Glauber dynamics of a lattice gas on the rectangular lattice

Every site of the rectangular lattice (each site has 2 horizontal bonds and 2 vertical bonds) has a particle (●) or none (○). A configuration's weight has a factor 1/4 per horizontal bond with both ends occupied, 0 per vertical bond with both ends occupied and 1/3 per particle. At rate 1 each site is redrawn given the rest. Bound the generator's least nonzero decay rate Δ, for all large periodic systems whose sides are multiples of 6 cells.

All bounds and ranges are rounded outwards (lower limits down, upper ones up). The percentage width comes from the printed bounds.

Dobrushin's bound. A one-site difference between two coupled copies heals at rate 1. It spreads to a neighbour no faster than its influence, the total variation by which it changes that neighbour's law. So Δ ≥ 1 − Σ influence. Throughout, outside neighbours are treated as independent, even if shared or adjacent, which only adds cases. A site's law, as one neighbour (the partner) changes, with one row for each value of its odds:
other neighbours | odds ●:○ without the partner | P(●) if the partner is ●, ○ | influence
horizontal bond:
horizontal ●, vertical ●● | 0:1 | 0, 0 | 0
horizontal ●, vertical ○○ | 1:12 | 1/49, 1/13 | 36/637
horizontal ○, vertical ○○ | 1:3 | 1/13, 1/4 | 9/52
vertical bond:
horizontal ●●, vertical ● | 0:1 | 0, 0 | 0
horizontal ●●, vertical ○ | 1:48 | 0, 1/49 | 1/49
horizontal ●○, vertical ○ | 1:12 | 0, 1/13 | 1/13
horizontal ○○, vertical ○ | 1:3 | 0, 1/4 | 1/4
Here 1 − (2·9/52 + 2·1/4) gives Δ ≥ 2/13.

Pairs. Minus the generator is a sum H of projectors hₓ = 1 − (conditional average over site x), which commute unless adjacent, so H² ≥ H + Σ{h,h′} over bonds. Also {h,h′} ≥ −c(h + h′), with c the two sites' maximal correlation given the rest. The largest distinct values:
bond | their odds without each other | joint weights | c²
horizontal | 1:3, 1:3 | [[1,12], [12,36]] | 108²/(13·48·13·48) = 81/2704
vertical | 1:3, 1:3 | [[0,1], [1,3]] | 1²/(1·4·1·4) = 1/16
So the largest c on each bond equals the largest influence, and this gains nothing on Dobrushin.

The coefficient of h may depend on the other sites, which h leaves alone. An exact check shows {h,h′} + ah + a′h′ ≥ 0 with these a, listed by the site's odds without its partner, for partner ●, ○ (a dash where h vanishes):
vertical bond: 1:48 → –, 0.03; 1:12 → –, 0.08; 1:3 → –, 0.26
horizontal bond: 1:12 → 0.37, 0.05; 1:3 → 0.57, 0.14
Over its bonds, a site's a add up to 2·0.03 + 2·0.37 = 0.8 amid horizontal ●●, vertical ○○; 2·0.08 + 0.05 + 0.57 = 0.78 amid horizontal ●○, vertical ○○; 2·0.26 + 2·0.14 = 0.8 amid horizontal ○○, vertical ○○. The largest possible sum is 0.8, so Δ ≥ 0.2.

Clusters. A semidefinite program shares the products in H² among the bonds and the connected sets of k sites, so that each set's Σb{h,h′} + Σah is ≥ 0 for every boundary. Then Δ ≥ 1 − Σa, summed over the sets that contain a site.
k | shapes | boundary cases | Δ ≥ (each a constant) | Δ ≥ (each a depends on the neighbours) | unknowns in the latter | seconds
2 | 2 | 14 | 0.153 | 0.233 | 7 | 0.02
3 | 3 | 90 | 0.252 | 0.309 | 38 | 0.06
4 | 9 | 545 | 0.322 | 0.360 | 129 | 0.7
Without the positive products of non-neighbours, k = 4 gives 0.269.

Upper bound. Δ ≤ ⟨H²⟩/⟨H⟩ for any test function. Take Σεₓuₓ, with u = 1, 0 on ●, ○ and ε alternating in sign. With dₓ = hₓuₓ, the ratio is 1 + 2Σ_bonds Re(ε*ε′)⟨dd′⟩/Σ_sites |ε|²⟨d²⟩. Each average lies between its extremes over all boundary conditions of a surrounding patch:
patch | ⟨d²⟩ | ⟨dd′⟩ horizontal | ⟨dd′⟩ vertical | Δ ≤
8 sites (0.01 s) | 0.085 to 0.184 | 0.0084 to 0.0282 | 0.0134 to 0.0376 | 0.764
10 sites (0.02 s) | 0.085 to 0.171 | 0.0084 to 0.0275 | 0.0134 to 0.0352 | 0.746
14 sites (0.03 s) | 0.085 to 0.125 | 0.0084 to 0.0199 | 0.0134 to 0.0292 | 0.652
20 sites (0.5 s) | 0.098 to 0.125 | 0.0088 to 0.0131 | 0.014 to 0.0197 | 0.636
Per cell, the last is 1 + (−2·0.0088 − 2·0.014)/(0.125). So 0.360 ≤ Δ ≤ 0.636, a width of 43% of the upper bound.